Weighted clusters for the spin-1/2 Heisenberg model on the triangle-decorated hyperoctagon lattice, J = (0.8, −1)

Spins 1/2 sit on the infinite hyperoctagon lattice with an extra site joined to both ends of every bond. Its 3D cell has ten sites (A1 to A4, B1 to B6), and A3(0,1,0) is A3 shifted by (0,1,0) cells. Each cell's 18 bonds form two symmetry classes:
class 1, J₁ = 0.8: A1–A2, A1–A3(0,1,0), A1–A4(0,0,−1), A2–A3, A2–A4, A3–A4(1,0,0) (original bonds, making a connected net)
class 2, J₂ = −1: A1–B1, A1–B2(0,1,0), A1–B4(0,0,−1), A2–B1, A2–B3, A2–B6, A3–B2, A3–B3, A3–B5, A4–B4, A4–B5(−1,0,0), A4–B6 (making a connected net)
H = Σ J Sᵢ·Sⱼ counts each bond once, with ħ = 1. Bound the ground-state energy per site, e.

Bounds are rounded outwards (lower ones down, upper ones up), and a tiny safety margin can shift even round values. Unless stated otherwise, gaps and percentages come from the printed numbers.

Let c₁, c₂ be the means of ⟨S·S⟩ over each class. Then e = 0.48 c₁ − 1.2 c₂. Adding angular momenta shows −c₂ ≥ −1/4 on a bond and 3c₁ ≥ −5/4 on a three-arm star (A1, A2, A3(0,1,0), A4(0,0,−1)). Multiplying by 1.2 and 0.16 and summing gives e ≥ −0.5000.

Any state bounds e from above. These repeat a unit along the given cell vectors, perhaps with commuting or disjoint gates on top, so that interval arithmetic can evaluate them on the infinite lattice.
optimized unit | repeated by | e ≤
20 unentangled spins | (1,1,2) (1,0,0) (0,1,0) | −0.2137
ten spins with 18 commuting gates exp(−iθSᶻSᶻ), one a bond, in local axes | (1,0,0) (0,1,0) (0,0,1) | −0.2317
one 16-site and four 1-site clusters | (1,1,0) (1,0,1) (0,1,1) | −0.2362
one 16-site and four 1-site clusters joined by two 4-site gates | (1,1,0) (1,0,1) (0,1,1) | −0.2471

For Anderson's cluster bound, spread one cell's total couplings, 4.8 for c₁ and −12 for c₂, over the matching terms in a cluster, to make an operator W. Averaged over its symmetry copies, ⟨W⟩ = 10e in the ground state, so e ≥ λ/10 for its lowest eigenvalue λ. The weights can be tuned, and other terms added with weights that cancel over equivalent places, since neither changes that average. These are six of 43 clusters tried with tuned weights, each the best trade-off of bound and simplicity in its size range, except V, picked as a weaker contrast:
I, A1 with four of its six neighbours: A1, A2, B1, A3(0,1,0), A4(0,0,−1)
II, A1 with its six neighbours: A1, A2, A3(0,1,0), A4(0,0,−1), B1, B2(0,1,0), B4(0,0,−1)
III, B1 with its two neighbours and eight further sites: B1, A1, A2, B3, B6, B2(0,1,0), B4(0,0,−1), A3, A4, A3(0,1,0), A4(0,0,−1)
IV, a class-1 bond with its nine neighbours and two further sites: A1, A2, B1, A3, A4, B3, B6, A3(0,1,0), A4(0,0,−1), B2(0,1,0), B4(0,0,−1), A3(−1,0,−1), A4(1,1,0)
V, A1 with its six neighbours and six further sites: A1, A2, A3(0,1,0), A4(0,0,−1), B1, B2(0,1,0), B4(0,0,−1), B3, B6, B3(0,1,0), B5(0,1,0), B6(0,0,−1), B5(−1,0,−1)
VI, B1 with its two neighbours and twelve further sites: B1, A1, A2, B3, B6, B2(0,1,0), B4(0,0,−1), A3, A4, A3(0,1,0), A4(0,0,−1), A3(−1,0,0), A4(1,0,0), A3(−1,0,−1), A4(1,1,0)

The table has certified lower bounds on e, with the number of free weights in brackets. The gap is from a row's best bound to the best trial state's energy, relative to that energy's magnitude, 0.2471.
cluster | sites | bonds by class | equal weights | tuned weights | added pair terms | added four-site terms | gap | seconds
I | 5 | 3+2 | −0.4085 | −0.2927 (2) | −0.2926 (3) | −0.2926 (4) | 18% | <0.1
II | 7 | 3+6 | −0.2882 | −0.2860 (1) | none free | none free | 16% | <0.1
III | 11 | 5+10 | −0.2824 | −0.2755 (3) | −0.2730 (7) | −0.2710 (42) | 9.7% | 1
IV | 13 | 7+10 | −0.3266 | −0.2751 (8) | −0.2725 (27) | not run | 10% | 4
V | 13 | 3+12 | −0.3643 | −0.2860 (2) | −0.2855 (5) | −0.2834 (29) | 15% | 7
VI | 15 | 9+10 | −0.3726 | −0.2748 (4) | −0.2721 (14) | not run | 10% | 11
On III, tuned weights close 20% of the gap from −0.2824, added pair terms 7.1% and added four-site terms 5.7%. The 11 sites of III beat the 13 of V by 0.0124.

Number the sites of III from 1 to 11. Each row's terms share its weight evenly.
for | terms | equal weight | mean in a ground state of that W | tuned weight
c₁ | 2–3 | 0.96 | −0.085 | 1.5
c₁ | 2–10, 2–11, 3–8, 3–9 | 3.84 | −0.428 | 3.3
c₂ | 1–2, 1–3 | −2.4 | 0.154 | −3.3
c₂ | 2–6, 2–7, 3–4, 3–5 | −4.8 | 0.057 | −4.8
c₂ | 4–8, 5–9, 6–10, 7–11 | −4.8 | 0.095 | −3.9
Equal weights let c₁ be −0.428 on 2–10 but −0.085 on the equivalent 2–3. Tuning gives these two terms the weights 0.83 and 1.5, and both means become −0.308 in a mixture of the tuned W's lowest states. For total Sᶻ = 1/2, 3/2, 5/2, 7/2, 9/2, W's lowest levels are −2.7559, −2.7559, −2.7559, −2.7383, −2.6440, and no other sector goes below the least of them. With these rounded weights, interval Cholesky factorization proves W ≥ −2.7559, so e ≥ −0.2756. The table's −0.2755 comes from a separate certificate, with the weights tuned to seven decimals.

That optimum still tells apart operators that the lattice makes equivalent. Added terms equalize the sets (a), (b) and (c) in turn.
set | added terms | mean just before its turn | weight
(a) | S·S on 1–8, 1–9, 1–10, 1–11 | −0.032 | 0.04
(a) | S·S on 2–4, 2–5, 3–6, 3–7 | 0.025 | 0.35
(a) | S·S on 4–9, 5–8, 6–11, 7–10 | −0.084 | −0.39
(b) | S·S on 2–8, 2–9, 3–10, 3–11 | 0.159 | −0.45
(b) | S·S on 8–9, 10–11 | 0.196 | 0.45
(c) | S·S on 1–4, 1–5, 1–6, 1–7 | 0.091 | −0.1
(c) | S·S on 4–5, 6–7 | 0.155 | 0.1
The five earlier weights are now 1.59, 3.21, −4.17, −4.45, −3.38. With this rounding, W ≥ −2.7299, so e ≥ −0.2730, a gain of 0.0026. With unrounded weights, the three steps bring 51%, 35% and 14% of the gain.

The best lower bound is the table's entry for III with added four-site terms, whose certificate isn't printed. So −0.2710 ≤ e ≤ −0.2471, which is 0.0334 to 0.0573 below the unentangled state's −0.2137. Diagonalizing 20 sites with periods (1,1,0) (1,0,1) (0,1,1) gives an uncertified −0.2597.
uncertified mean | optimum of cluster III | best trial state | difference × coefficient in e
c₁ | −0.2889 | −0.2086 | 0.0385
c₂ | 0.1102 | 0.1225 | −0.0148
The last column adds up to 0.0237, which differs from cluster III's gap of 0.0239 owing to rounding.

Retuning cluster IV, without added terms, at other values of J₁ gives these bounds, beside its uncertified means:
J₁ | e ≥ | c₁ | c₂
0.2 | −0.2701 | 0.25 | 0.25
0.4 | −0.2401 | 0.25 | 0.25
0.6 | −0.2405 | −0.27 | 0.12
1 | −0.3130 | −0.33 | 0.10
1.2 | −0.3536 | −0.35 | 0.09
1.6 | −0.4396 | −0.37 | 0.07
Used as a trial state at another J₁, the original ground state has energy e + (0.6 c₁)(J₁ − 0.8), which can't be below that row's bound. Since e ≤ −0.2471, J₁ = 1.6 gives c₁ ≥ (−0.4396 + 0.2471)/0.48 ≥ −0.402 and J₁ = 0.6 gives c₁ ≤ (−0.2405 + 0.2471)/(−0.12) ≤ −0.055.